Is there a gap in a chain of 3 species with biased exchange?

Each site of an infinite chain has the states |0⟩, |1⟩, |2⟩, and H = Σhᵢ, where hᵢ acts on 2 consecutive sites as P₁ + P₂ + (1/2)P₃, with orthogonal projectors on
P₁: |02⟩ − 3|20⟩
P₂: 2|12⟩ − 3|21⟩
P₃: the span of |11⟩, |22⟩
Bound Δ, the infimum of the positive spectrum over all finite defects and domain walls between zero-energy states.

All bounds are rounded outwards (lower ones down, upper ones up). The percentage width comes from the printed bounds, as does the percentage after “at least”, which is rounded down.

The moves conserve the counts N(1) and N(2). Up to period 3, the repeating patterns on which no term acts are 0, 01 and 001.

Upper bounds. H maps a finite defect in such patterns only to other shapes and positions of it, and any positive level among these is at least Δ (z is the Bloch phase per step, tried at ±1). A search of hundreds of defects for low levels gave these examples:
- …000 2 000… only hops, in steps of 1. On it 10H = 10 − 3z − 3z⁻¹. At z = 1 this is 2/5.
- …0101 2 0101… and …1010 2 1010… form a closed class, which travels in steps of 2. On it 130H = [[157,−60−39z⁻¹], [−60−39z,103]]. At z = 1 the lowest level is (130 − 9√130)/130 ≤ 0.210648.

On 3 sites, h₁+h₂ splits the strings on which it acts into connected classes:
002 020 200: [[1,−3,0], [−3,10,−3], [0,−3,9]]/10, eigenvalues 0, 7/10, 13/10
011 (and 1 more with this spectrum): 1/2
012 021 201: [[40,−60,0], [−60,103,−39], [0,−39,117]]/130, characteristic polynomial x(130x² − 260x + 121), eigenvalues 0, 0.737, 1.26
022 202 220: [[6,−3,0], [−3,10,−3], [0,−3,14]]/10, characteristic polynomial (x − 1)(50x² − 100x + 33), eigenvalues (10 − √34)/10, 1, (10 + √34)/10
102 120 210: [[13,−39,0], [−39,157,−60], [0,−60,90]]/130, characteristic polynomial x(65x² − 130x + 47), eigenvalues 0, (65 − 3√130)/65, (65 + 3√130)/65
111 (and 1 more with this spectrum): 1
112 121 211 (and 1 more with this spectrum): [[21,−12,0], [−12,26,−12], [0,−12,31]]/26, characteristic polynomial (x − 1)(676x² − 1352x + 363), eigenvalues (26 − √313)/26, 1, (26 + √313)/26

A short certificate, checked exactly, is M = 0.67{h₁,h₂} + 0.33{h₂,h₃} + {h₁,h₃} + ΣᵢΣ_P aᵢ(P) g(P) Pᵢ ≥ 0, where h = Σg(P) P:
projector | g | a₁, a₂, a₃ | g − Σa
P₁ | 1 | 0.2, 0.44, 0.16 | 0.2
P₂ | 1 | 0.35, 0.35, 0.1 | 0.2
P₃ | 1/2 | 0.05, 0.1, 0.15 | 0.2
The anticommutators have total weight 1 at each distance up to 2, as in H², and farther terms commute and have products ≥ 0. So the translates of M add up to at most H² − 0.2H, and Δ ≥ 0.2.

Lower bounds. Let εₘ be the least nonzero level of m consecutive terms with open ends. Terms more than 1 apart commute, so their products are ≥ 0, and ‖h‖ ≤ 1. Squaring the block and adding its translates, as Knabe did, then gives Δ ≥ (mεₘ − 1)/(m − 1). Gosset and Mozgunov's weights j(m + 1 − j) on the terms give (ε₇ − 1/12) at m = 7. More flexibly, a semidefinite program makes Σᵢⱼhᵢhⱼ/(m − |i − j|) − γΣhᵢ/m + Y⊗1 − 1⊗Y ≥ 0 on the block, where Y acts on the excited states of m − 1 terms, within each class of strings that they connect. Over all translates Y cancels and only distant products are missing, so H² ≥ γH and Δ ≥ γ.
m | largest matrix | εₘ ≥ | in the class of | Knabe | Gosset–Mozgunov | unknowns in Y | γ | seconds
2 | 3 | 0.3195 | 112 | none | none | 4 | 0.135 | 0.04
3 | 6 | 0.2917 | 0122 | none | none | 31 | 0.210647 | 0.1
4 | 10 | 0.2605 | 10122 | 0.014 | 0.0720 | – | not run | 0.04
5 | 20 | 0.2518 | 010122 | 0.0647 | 0.119 | – | not run | 0.1
6 | 35 | 0.2402 | 1010122 | 0.0882 | 0.137 | – | not run | 0.2
7 | 70 | 0.2363 | 01010122 | 0.109 | 0.152 | – | not run | 0.8

What mattered at m = 3. Each version of that inequality is limited by a worst block state (uncertified), whose products at distance 0, 1, … add up to about the best γ, in units of its energy. With Y = 0 it has 31, 44, 25% of its energy on successive terms, whereas Y forces equal shares.
version | % of its energy in the leading parts of h | products by distance | γ
Y = 0 | P₁: 39, P₃: 32, P₂: 29 | 0.8426, −0.7629, 0.0015 | 0.0812
no products beyond distance 1 | P₃: 65, P₂: 35 | 0.674, −0.533 | 0.140
full | P₁: 50, P₂: 50 | 1.000, −0.789, ≈0 | 0.210647

So 0.210647 ≤ Δ ≤ 0.210648, a width of under 0.001% of the upper bound. The level ε₇ exceeds Δ by at least 12%.